An electron in a layer with an electric field, a magnetic field and a Robin wall: Temple and Lehmann bounds

In effective atomic units, H = −½ d²/dz² + 0.005z + 0.00125z² acts in the 1D continuum region 0 < z < 10, with ψ = 0 at z = 0 and ∂ψ/∂z = −0.25ψ at z = 10. The electric force is 0.005, towards the left wall. A magnetic field B = 0.05 lies in the plane of the walls, and the momentum along them centres its parabola at z = 0. Enclose E, the lowest level.

Bounds, including intermediate ones, are rounded outwards (lower ones down, upper ones up). Gaps and percentages come from the printed numbers.

If E < ρ ≤ E₂, the second level, then (H − E)(H − ρ) ≥ 0. That gives Temple's E ≥ ⟨H⟩ − variance/(ρ − ⟨H⟩) whenever ⟨H⟩ < ρ. Since 0.005z + 0.00125z² ≥ 0, and the second level without it is at least 0.1332, E₂ ≥ 0.1332. For a higher floor, a polynomial with one node whose local energy Hψ/ψ is proved to exceed 0.216 shows that E₂ does too. Rounding down, take ρ = 0.21.

Put z = 10x and write ψ = f(x). On 0 < x < 1,
  Hf = [−f″ + (10x + 25x²)f]/200.
The measure is dx, and f needs f(0) = 0 and f′(1) = −(5/2)f(1). The first three basis functions are
  f₁ = 9x − 7x²,  Hf₁ = 7/100 + (9/20)x² + (31/40)x³ − (7/8)x⁴
  f₂ = 11x² − 9x³,  Hf₂ = −11/100 + (27/100)x + (11/20)x³ + (37/40)x⁴ − (9/8)x⁵
  f₃ = 13x³ − 11x⁴,  Hf₃ = −(39/100)x + (33/50)x² + (13/20)x⁴ + (43/40)x⁵ − (11/8)x⁶
i, j | ⟨fᵢ, fⱼ⟩ | ⟨fᵢ, Hfⱼ⟩ | ⟨Hfᵢ, Hfⱼ⟩
1, 1 | 53/10 | 47/80 | 747097/10080000
1, 2 | 73/20 | 5017/11200 | 1308353/20160000
2, 2 | 97/35 | 5501/14000 | 3757021/55440000
1, 3 | 41/15 | 22843/63000 | 99019/1680000
2, 3 | 53/24 | 172241/504000 | 237931/3696000
3, 3 | 463/252 | 26329/84000 | 29507329/450450000

Alone, f₁ has ⟨H⟩ = 47/424 ≈ 0.1108 and variance 0.001697. Subtracting 0.001697/0.0992 ≈ 0.0171 gives E ≥ 0.0937.
The 2×2 secular equation ε² − 0.3226235ε + 0.02209953 ≈ 0 has roots 0.098687 and 0.22394 (rounded up), so E ≤ 0.098687. Lehmann's vector, which maximizes the Temple bound, is near
  f = 2f₁ − f₂ = 18x − 25x² + 9x³,
  Hf = 1/4 − (27/100)x + (9/10)x² + x³ − (107/40)x⁴ + (9/8)x⁵,
with ⟨H⟩ = 3329/32800 ≈ 0.10149 and variance 8.649e-4. Subtracting 8.649e-4/0.1085 ≈ 0.00797 gives E ≥ 0.09352.
The 3×3 secular equation ε³ − 0.7587558ε² + 0.1624179ε − 0.009580081 ≈ 0 has roots 0.098213, 0.22287 and 0.43768 (rounded up), so E ≤ 0.098213. Lehmann's vector is near
  f = 3f₁ + 2f₂ − 3f₃ = 27x + x² − 57x³ + 33x⁴,
  Hf = −1/100 + (171/100)x − (63/100)x² + (137/40)x³ − (109/40)x⁴ − (219/40)x⁵ + (33/8)x⁶,
with ⟨H⟩ ≈ 0.101977 and variance 4.948e-4. Subtracting 4.948e-4/0.1080 ≈ 0.004581 gives E ≥ 0.09739.

More polynomials close the gap, which is given relative to Δ = E₂ − E ≈ 0.119:
functions | Ritz upper | Temple with Ritz's vector | Lehmann lower | gap/Δ | seconds
1 | 0.111 | 0.093 | 0.093 | 0.15 | 0.002
2 | 0.0987 | 0.0900 | 0.0941 | 0.039 | 0.003
3 | 0.09822 | 0.09444 | 0.09743 | 0.0066 | 0.004
4 | 0.097821 | 0.097759 | 0.097780 | 3.4e-4 | 0.005
6 | 0.0978156 | 0.0978131 | 0.0978141 | 1.3e-5 | 0.009
8 | 0.097815460 | 0.097815432 | 0.097815446 | 1.2e-7 | 0.02
11 | 0.0978154590516 | 0.0978154590512 | 0.0978154590513 | 2.5e-12 | 0.02

The lower bound that each floor gives, with three functions:
floor | ρ | Lehmann
potential's minimum | 0.1332 | 0.091399
local energy | 0.216 | 0.097731
At ρ = 0.21, raising the lower bound from 0.09743 to 0.0978154590513 closes 49% of the 3-function gap.

The lowest level of H + gz is concave in g, with slope ⟨z⟩. Local-energy bounds put it above 0.09828697 at g = 0.0001, above 0.09734330 at g = −0.0001 and below 0.09781546 at g = 0. The two chords give 4.7151 ≤ ⟨z⟩ ≤ 4.7216.